Bound states of a network with eleven attractive vertices and two leads

The wires are AB, CD, DG, EG, HI, JK, LM of length 1; AC, BE, CF, FH, HJ, IK, IL of length 2. Half-infinite leads start at E and G. A continuous ψ has the energy ∫ψ′² + Σαψ(vertex)², with α = −2 at A, F, G, H, I, J, K and L; α = −1 at B, D and E; α = 0 at C and M. Count the levels λ = −κ² below the continuum, and bound them.

Bounds on λ and κ are rounded outwards (lower ones down, upper ones up), and for the supersolution κ coth κℓ is rounded down and κ/sinh κℓ up. Percentages and factors come from the printed bounds, and are rounded up.

For given vertex values, named after the vertices, the least energy is approached with ψ linear on the wires and nearly constant on the leads:

−A²/2 + B²/2 + 2C² + D² + E²/2 − F² − J²/2 − K²/2 − L²/2 + M² − 2AB − AC − BE − 2CD − CF − 2DG − 2EG − FH − 2HI − HJ − IK − IL − 2JK − 2LM
= (M − L)² − (3/2)(L + I/3)² − (1/2)(A + 2B + C)² + (5/2)(B + 2C/5 − E/5)² + (D − C − G)² + (2/5)(E + C/2 − 5G/2)² − (7/2)(G + C/7)² + (15/14)(C − 7F/15)² − (37/30)(F + 15H/37)² + (15/74)(H − 74I/15 − 37J/15)² − (143/30)(I + 74J/143 + 15K/143)² − (196/429)(J + 159K/98)² + (37/49)K².

With six negative squares, there are exactly six negative levels.

Cutting every wire at its midpoint lowers all levels, and forcing ψ = 0 at a vertex's neighbours raises the lowest. Either way, each attractive vertex is left at the centre of a star, whose κ solves one equation.

vertex | cut star | pinned star
A, J, K, L | κ[tanh(κ/2) + tanh(κ)] = 2, κ ≤ 1.362 | κ[coth(κ) + coth(2κ)] = 2, κ ≥ 0.742
B | κ[tanh(κ/2) + tanh(κ)] = 1, κ ≤ 0.888 | unbound: Σ1/ℓ = 3/2 ≥ 1
D | κ[2 tanh(κ/2)] = 1, κ ≤ 1.044 | unbound: Σ1/ℓ = 2 ≥ 1
E | κ[1 + tanh(κ/2) + tanh(κ)] = 1, κ ≤ 0.562 | unbound: Σ1/ℓ = 3/2 ≥ 1
F | κ[2 tanh(κ)] = 2, κ ≤ 1.2 | κ[2 coth(2κ)] = 2, κ ≥ 0.957
G | κ[1 + 2 tanh(κ/2)] = 2, κ ≤ 1.028 | unbound: Σ1/ℓ = 2 ≥ 2
H, I | κ[tanh(κ/2) + 2 tanh(κ)] = 2, κ ≤ 1.005 | unbound: Σ1/ℓ = 2 ≥ 2

So −1.86 ≤ λ₁ ≤ −0.915.

For given vertex values, the least energy plus κ²∫ψ² is a quadratic form. Its matrix Q has the diagonal α + κ×(leads) + Σκ coth κℓ and the off-diagonals −κ/sinh κℓ. At κ = 1.29, (κ coth κℓ, κ/sinh κℓ) is (1.501, 0.769) for ℓ = 1; (1.304, 0.197) for ℓ = 2. Rounded down and applied to (2, 1, 1, 1, 1, 2, 1, 4, 4, 22, 22, 3, 2), Q gives

A: 0.805×2 − 0.769×1 − 0.197×1 = 0.644
B: 1.805×1 − 0.769×2 − 0.197×1 = 0.07
C: 4.109×1 − 0.197×(2 + 2) − 0.769×1 = 2.552
D: 2.002×1 − 0.769×(1 + 1) = 0.464
E: 3.095×1 − 0.197×1 − 0.769×1 = 2.129
F: 0.608×2 − 0.197×(1 + 4) = 0.231
G: 2.292×1 − 0.769×(1 + 1) = 0.754
H: 2.109×4 − 0.197×(2 + 22) − 0.769×4 = 0.632
I: 2.109×4 − 0.769×4 − 0.197×(22 + 3) = 0.435
J: 0.805×22 − 0.197×4 − 0.769×22 = 0.004
K: 0.805×22 − 0.197×4 − 0.769×22 = 0.004
L: 0.805×3 − 0.197×4 − 0.769×2 = 0.089
M: 1.501×2 − 0.769×3 = 0.695

Such a positive vector with no negative row (a supersolution) makes Q positive semidefinite, so λ₁ ≥ −1.6641. In general Q has one negative pivot for each level below −κ². Take the pivots from A to M.

At κ = 1.287 they are 0.801, 1.06, 4.02, 1.85, 3.05, 0.594, 1.77, 2.04, 1.81, 0.779, 0.0044, 0.580, 0.479, and at 1.286 the negative one is L's −4.1, so −1.6564 ≤ λ₁ ≤ −1.6537.
At κ = 1.116 they are 0.526, 0.252, 2.99, 1.54, 2.36, 0.261, 1.12, 1.44, 1.20, 0.470, −1.05, 0.485, 0.0016, and at 1.115 the negative ones are K's −1.1 and M's −0.0051, so −1.2455 ≤ λ₂ ≤ −1.2432.
At κ = 1.094 they are 0.492, 0.109, 1.89, 1.38, 1.41, 0.185, 0.340, 1.10, 0.994, 0.401, −1.47, 0.443, −0.167, and at 1.093 the negative ones are G's −0.047, K's −1.0 and M's −0.14, so −1.1969 ≤ λ₃ ≤ −1.1946.
At κ = 1.008 they are 0.362, −0.627, 3.85, 1.45, 2.47, 0.067, 0.867, 0.272, −1.25, 0.673, −0.228, 0.632, 0.178, and at 1.007 the negative ones are B's −0.64, I's −1.7, K's −0.35 and M's −0.11, so −1.0161 ≤ λ₄ ≤ −1.0140.
At κ = 0.773 they are 0.038, −20.5, 3.04, 1.11, 1.81, −0.356, 0.011, 0.755, −0.205, 0.721, 0.561, −1.15, 1.90, and at 0.772 the negative ones are B's −21, F's −0.36, I's −0.74, K's −1.0 and M's −0.60, so −0.5976 ≤ λ₅ ≤ −0.5959.
At κ = 0.617 they are −0.145, 6.94, 2.72, 0.923, 1.44, −0.615, −0.616, 0.847, −0.456, 0.089, −3.37, 0.793, 0.011, and at 0.616 the negative ones are A's −0.15, F's −0.62, G's −0.62, I's −0.46, K's −3.5 and M's −0.021, so −0.3807 ≤ λ₆ ≤ −0.3794.

Against those upper bounds, κ² of the deepest cut stars overstates the binding energies by at most 13%, 50%, 56%, 83%, a factor of 2.5 and a factor of 2.9, and the supersolution, with κ set just above the numerical ground state's, overstates the first by at most 0.63%.